Lowest level of an octomino with free and repulsive walls

· A · · ·
B C D E F
G H · · ·

In the union of these 8 unit squares, a particle has the energy ∫|∇ψ|² + ∮αψ², so that ∂ψ/∂n + αψ = 0 on the boundary. Here α = 5 along the left of BG and the top of A; and α = 0 (free, or Neumann) on every other wall. Bound the lowest eigenvalue λ, in the continuum. Also bound s = ∫ψ² over the walls with α = 5, for the normalized ground state.

Bounds are rounded outwards (lower ones down, upper ones up). Gaps and the bounds on s come from the printed numbers.

A constant ψ gives λ ≤ (5×3)/8 = 15/8. Along a straight run of squares, the energy per unit probability is at least the lowest level of an interval with the same length and end coefficients.

direction | runs | length | α at the ends | level ≥
along x | A | 1 | 0, 0 | 0
along x | BCDEF | 5 | 0, 5 | 0.0912
along x | GH | 2 | 0, 5 | 0.5104
along y | ACH | 3 | 0, 5 | 0.2410
along y | BG | 2 | 0, 0 | 0
along y | D, E, F | 1 | 0, 0 | 0

No square's two runs are cheaper than B's, so slicing gives λ ≥ 0.0912.

From above, try a piecewise bilinear ψ with these corner values:

 ·  1  1  ·  ·  ·
 1  3  6 14 18 20
 1  4  7 14 18 20
 1  4  5  ·  ·  ·

Summed over A to H, ∫|∇ψ|² = (96 + 40 + 60 + 340 + 96 + 24 + 54 + 34)/6 = 124 and ∫ψ² = (318 + 202 + 930 + 3952 + 9264 + 13008 + 252 + 916)/36 = 4807/6. The integral of ψ² is 3 where α = 5. So λ ≤ 834/4807 ≤ 0.1735.

Hersch's method gives each shared edge its own number p, and adds p∫ψ² over that edge to the energy on one side and −p∫ψ² on the other, which changes nothing in total. Each square then separates into intervals with these Robin coefficients at their ends (α at walls), and λ is at least the lowest square's level. The table gives each interval's two coefficients and its ground state, with rounded constants and coordinates measured within the square, and adds up the exact levels, each rounded down.

square | x ends: ground state | y ends: ground state | level ≥
A | (0, 0): 1 | (−0.772, 5): sin(0.390(1−y) + 0.078) | 0.1518
B | (5, −0.743): sin(0.471x + 0.094) | (−0.069, 0): cosh(0.266(1−y)) | 0.2220 − 0.0707 = 0.1513
C | (0.743, −0.915): cosh(0.949x + 1.1) | (0.411, 0.772): cos(1.03y − 0.38) | −0.9007 + 1.0527 = 0.1520
D | (0.915, −0.384): sin(0.390x + 0.40) | (0, 0): 1 | 0.1523
E | (0.384, −0.16): cos(0.389x − 0.78) | (0, 0): 1 | 0.1511
F | (0.16, 0): cos(0.390(1−x)) | (0, 0): 1 | 0.1518
G | (5, −0.799): sin(0.292x + 0.058) | (0, 0.069): cos(0.260y) | 0.0855 + 0.0674 = 0.1529
H | (0.799, 0): cos(0.791(1−x)) | (0, −0.411): cosh(0.688y) | 0.6251 − 0.4740 = 0.1511

Hence λ ≥ 0.1511, set by E and H. Subdividing tightens this. Each row below uses the optimal p on its grid for the lower bound, and Rayleigh–Ritz with piecewise biquadratic functions for the upper one. Graded parts grow as 1:3:5:… from both ends.

parts per side | numbers p | functions | lower | upper | gap/upper | time
1 | 8 | 49 | 0.1516 | 0.1587 | 4.5% | 10 ms
2 equal | 48 | 161 | 0.1543 | 0.1578 | 2.2% | 20 ms
4 graded | 224 | 577 | 0.15625 | 0.15716 | 0.58% | 30 ms
8 graded | 960 | 2177 | 0.15681 | 0.15706 | 0.16% | 80 ms
16 graded | 3968 | 8449 | 0.156975 | 0.157037 | 0.039% | 0.4 s

If α = 5 is changed to β, the old ground state shows that the new level is at most 0.157037 + (β − 5)s.

β | lower | upper | hence
2.5 | 0.14908 | 0.14919 | s ≤ 0.00319
4.5 | 0.15604 | 0.15616 | s ≤ 0.00200
5.5 | 0.15765 | 0.15777 | s ≥ 0.00122
7.5 | 0.15960 | 0.15972 | s ≥ 0.00102

The best biquadratic trial state has s = 0.00160, with 54.4% along the left of BG and 45.6% along the top of A.